Ground-state bootstrap of a double well coupled to a harmonic mode

On the whole of ℝ², with ħ = 1, H = ½(p_x² + p_y²) + V and
  V = 0.5(x² − 1)² + 3(y − x)².
Bound the ground energy E₀ on both sides.

Bounds, including derived ones, are rounded outwards (lower ones down, upper ones up). Widths and growth factors come from the printed numbers, and keep two significant digits.

Expanded, V = 0.5x⁴ + 2x² − 6xy + 3y² + 0.5. The ground state is invariant under (x, y) → (−x, −y). The partial derivatives of V are
  V_x = 2x³ + 4x − 6y
  V_y = −6x + 6y
Stationarity, ⟨[H, O]⟩ = 0, gives
  O = xp_x: ⟨p_x²⟩ = 2⟨x⁴⟩ + 4⟨x²⟩ − 6⟨xy⟩
  O = yp_y: ⟨p_y²⟩ = −6⟨xy⟩ + 6⟨y²⟩
  O = xp_y − yp_x: −2⟨x³y⟩ − 6⟨x²⟩ + 2⟨xy⟩ + 6⟨y²⟩ = 0
So E₀ = ⟨ε⟩, with ε = 1.5x⁴ + 4x² − 12xy + 6y² + 0.5.

Every state has ⟨O†O⟩ ≥ 0, and the ground state also has ⟨O†[H, O]⟩ ≥ 0, as O cannot lower its energy. For O = ∂_x + W, with a polynomial W, these are ⟨P⟩ ≥ 0 and ⟨N⟩ ≥ 0, where
  P = xV_x + W² − W_x, N = ½V_xx − 2WV_x + 0.5|∇W|², and likewise in the other variables.

From below:
  O = ∂_x + 1.9x − 1.6y: P₁ = 2x⁴ + 7.61x² − 12.08xy + 2.56y² − 1.9
  O = ∂_y − 1.6x + 1.8y: P₂ = 2.56x² − 11.76xy + 9.24y² − 1.8
  ε − 0.5P₁ − 0.5P₂ = 0.5x⁴ − 1.085x² − 0.08xy + 0.1y² + 2.35
This equals 1.73 + Σ vᵀGv, where the positive pivots of G's Gaussian elimination show that it is a sum of squares:
  v = (x², 1), G = [0.5, −0.5525; −0.5525, 0.62], pivots ≈ 0.50, 0.0095
  v = (y, x), G = [0.1, −0.04; −0.04, 0.02], pivots ≈ 0.10, 0.0040
Hence E₀ ≥ 1.73.

Give weight 1 to x and weight 2 to y and each momentum. Both conditions, for all O up to a total weight, and stationarity, for products of two such O, form a semidefinite program in the moments. Its least and greatest ⟨H⟩ bound E₀, and its duals are checked exactly. The width between the bounds is relative to the zero-point energy, E₀ − min V ≈ 2.20.

constraints | free moments | lower | upper | width | seconds
⟨V⟩ with position moments only | 4 | 0 | none | — | 0.01
weight 2, without ⟨O†[H, O]⟩ ≥ 0 | 4 | 1.79 | none | — | 0.02
weight 2 (6 operators) | 4 | 1.79 | 2.33 | 0.25 | 0.04
weight 3 (10 operators) | 8 | 2.171 | 2.31 | 0.063 | 0.05
weight 4 (20 operators) | 13 | 2.19874 | 2.2052 | 0.0029 | 0.09
weight 5 (30 operators) | 22 | 2.1990580 | 2.199129 | 3.2×10⁻⁵ | 0.2
weight 6 (50 operators) | 29 | 2.19906498 | 2.19906500 | 9.1×10⁻⁹ | 0.7

Trial states give E₀ ≤ 2.72 (Hartree product) and E₀ ≤ 2.19906499 (44 oscillator states a variable). The bootstrap's upper bound passes the first at weight 2.

With constraints left out at weight 4, each bound's distance from the opposite end of the best interval, [2.19906498, 2.19906499], grows by the factor in brackets:

restriction | lower | upper
momenta appear in no product | 2.155 (×140) | 2.33 (×21)
no product of two momenta | 2.1959 (×9.7) | 2.239 (×6.5)
⟨O†[H, O]⟩ ≥ 0 only to weight 3, stationarity kept | 2.171 (×86) | 2.31 (×18)
⟨O†O⟩ only to weight 3 | 2.1957 (×10) | 2.260 (×9.9)
no O of weight 4 acts on x | 2.174 (×77) | 2.299 (×16)

The same constraints bound other means. The further columns are uncertified.

mean of | certified at weight 4 | a loose optimum at weight 2, without ⟨O†[H, O]⟩ ≥ 0 | Hartree product state
x² | [0.557, 0.569] | 1.063 | 0.65
y² | [0.596, 0.609] | 1.08 | 0.68
xy | [0.434, 0.446] | 0.93 | 0.47
x⁴ | [0.735, 0.753] | 1.129 | 0.80
p_x² | [1.0940, 1.1036] | 0.94 | 1.39

The loose optimum has ⟨x⁴⟩/⟨x²⟩² = 1.00, as if |x| took a single value, while the true ratio is in [2.27, 2.43]. The covariance of x and y is in [0.434, 0.446], so they are correlated. The harmonic approximation min V + ½Σω, with min V ≈ 0 and ω ≈ 1.29, 3.78, gives 2.535, which is provably too high.